Second-order bounds on the π population of C1 in 4-chloroaniline

4-Chloroaniline, C₆H₆ClN, is the planar ring C(NH₂)–CH–CH–C(Cl)–CH–CH, numbered 1 to 6 in that order, with N7 on C1 and Cl8 on C4. The ring atoms lie on a circle in the yz plane, with z pointing from its centre to C1 and numbers increasing from +z towards +y, and outside bonds are radial (120° angles within substituents). Its bonds, and their symmetric copies, are C1–C2 = 1.41, C2–C3 = 1.39, C3–C4 = 1.40, C1–N7 = 1.38, C4–Cl8 = 1.76, N–H = 1.01 and C–H = 1.09 Å. Ĥ is the Coulomb Hamiltonian of 10 π electrons (56 more are frozen) in 8 orbitals: π₁² π₂² π₃² π₄² π₅² of Hartree–Fock (RHF) in cc-pVDZ, and the 3 virtual π combinations closest to the STO-3G space. Its rounded integrals define a finite-basis problem, not the continuum one. Energies are in Eh, with totals counted from E(RHF) = −744.674 Eh. The Fock levels are π₁ −0.548 (21% on C1), π₂ −0.496 (42% on Cl8), π₃ −0.424 (41% on Cl8), π₄ −0.349 (26% each on C2 and C6), π₅ −0.285 (25% on C4), π₆ 0.232 (26% each on C3 and C5), π₇ 0.242 (35% on C1) and π₈ 0.459 (20% on C1). Percentages are uncertified weights of orbitals on atoms and, below, of vectors in excitations i → a of the RHF determinant (only the largest are listed).

ψ is the lowest of 616 ¹A₁ states (in C₂v), and A is the π population of C1, the number of electrons in its atomic orbital. Operators are projected on these states. Atomic orbitals are the valence STO-3G functions, projected on the active orbitals and Löwdin-orthogonalized. Enclose ⟨A⟩ in ψ with a width quadratic in the error of the trial states φ: configuration interaction truncated by excitation rank. A sharp floor under the second level may be used. Bounds are rounded outwards. Widths are taken from the printed bounds; other table entries, intermediate steps and diagnostics use unrounded values.

As exceptions, shares of the width and ratios quoted in the text come from the printed numbers. The bound s on the sine of φ's angle to ψ is rounded up.

The one-electron matrix of A has the rounded eigenvalues 0 (×7), 1. Filling the unrounded ones from either end with 5 pairs gives A₋ = 0 ≤ A ≤ A₊ = 2. The second ¹A₁ level (74% π₅ → π₇), rounded down, is β = 0.269. A verified Cholesky factorization of Ĥ − β plus a rank-one term proves that only ψ lies below it (this step needs the whole matrix, and is not timed below). Let E and a be the means in φ, r = (Ĥ − E)φ, σ = ‖r‖ and f = (A − a)φ. By Temple and Eckart, the sine of φ's angle to ψ is at most s = σ/√(σ² + (β − E)²).

For x ⊥ φ, subtracting [Ĥ, |x⟩⟨φ| − |φ⟩⟨x|] from A leaves ⟨A⟩ unchanged since ψ is an eigenstate (the hypervirial theorem). In φ, the mean becomes a′ = a − 2⟨r, x⟩ and the spread ρ = ‖f − Kx‖, where K is Ĥ − E projected off φ. Splitting ψ along and across φ then puts ⟨A⟩ between a′ ∓ 2sρ + s²(A∓ − a′ ∓ 2σ‖x‖), and solving Kx ≈ f removes the term linear in s.

CISDTQ has E = −0.0647 and σ = 0.008824, so s = 0.008824/√(0.008824² + 0.3337²) ≈ 0.0265. It has a = 0.93253, ‖f‖ = 0.6272 and ⟨r, f⟩ = −1.42×10⁻⁵. On f, K has mean 0.56552 and root mean square 0.58177, so the best multiple is x = (0.56552/0.58177²) f = 1.67 f, with ρ = 0.6272×√(1 − (0.56552/0.58177)²) ≈ 0.147. With x minimizing ρ among m vectors f, Kf, …:
m | ms | ρ | ‖x‖ | a′ | 2sρ | lower | upper
0 | – | 0.627 | 0 | 0.93253 | 0.0332 | 0.898 | 0.967
1 | 3 | 0.147 | 1.05 | 0.93258 | 0.00778 | 0.924 | 0.942
2 | 8 | 0.0684 | 1.16 | 0.93262 | 0.00361 | 0.9283 | 0.9370
4 | 12 | 0.0219 | 1.21 | 0.93262 | 0.00116 | 0.9307 | 0.9346
8 | 17 | 0.00184 | 1.22 | 0.93262 | 9.74×10⁻⁵ | 0.9318 | 0.9335
16 | 24 | 2.04×10⁻⁵ | 1.22 | 0.93262 | 1.08×10⁻⁶ | 0.9319 | 0.9334

At m = 8 the bounds are 0.93262 − 9.74×10⁻⁵ − 0.000699×(0.933 + 0.022) and 0.93262 + 9.74×10⁻⁵ + 0.000699×(1.067 + 0.022). The two terms in ρ are then 11% of the width, against 96% at m = 0. The last x is 32% π₅ → π₇, 23% π₁ → π₇ and 12% π₂ → π₇, and its largest contributions to a′ − a are 1.3×10⁻⁵ (π₁ π₃ π₄² π₅² → π₆² π₇² π₈²), 1.3×10⁻⁵ (π₁ π₃ π₄² π₅ → π₆² π₇ π₈²) and 9.3×10⁻⁶ (π₁² π₄² π₅ → π₆² π₇ π₈²).

Diagonalization gives 0.9326, from which these errors are counted. Each row uses the first m within 15% of its best width, and the last column divides its width by 0.0337, the distance from RHF's 0.8989 to the uncertified true 0.9326 (A₋ or A₊ marks a bound no better than that):
φ | dimension | σ | s | error of a | of the last a′ | width at m = 0 | m used | lower | upper | relative width
RHF | 1 | 0.226 | 0.644 | −0.034 | 0.0028 | 2.0 | 4 | 0.1 | 1.8 | 50
CISD | 76 | 0.0724 | 0.215 | −0.0063 | −0.00019 | 0.64 | 8 | 0.88 | 1.00 | 3.6
CISDT | 242 | 0.0648 | 0.193 | −0.0027 | −0.00035 | 0.57 | 8 | 0.890 | 0.979 | 2.6
CISDTQ | 471 | 0.00882 | 0.0265 | −9.0×10⁻⁵ | −6.5×10⁻⁷ | 0.069 | 8 | 0.9318 | 0.9335 | 0.050
CISDTQ5 | 586 | 0.00807 | 0.0242 | −3.5×10⁻⁵ | −3.4×10⁻⁶ | 0.063 | 8 | 0.9319 | 0.9334 | 0.045

From CISD to CISDTQ5, s falls 8.9-fold, the plain width 10-fold and the corrected one 80-fold. The RHF value, 0.89889, is first excluded by CISDTQ, and that proves that correlation in this space raises ⟨A⟩ by 0.0330 to 0.0346. Of the uncertified shift, 0.0337, changes of occupation (chiefly π₄ −0.073, π₅ −0.061, π₆ +0.077, π₇ +0.072 and π₈ +0.031) supply 0.0173. The other 0.0164 is off-diagonal, A_pq times the density matrix, with its largest terms from π₅–π₇ (2×0.221×0.0275 ≈ 0.012), π₂–π₅ (2×0.116×(−0.0244) ≈ −0.0057) and π₂–π₇ (2×0.183×0.0143 ≈ 0.0052).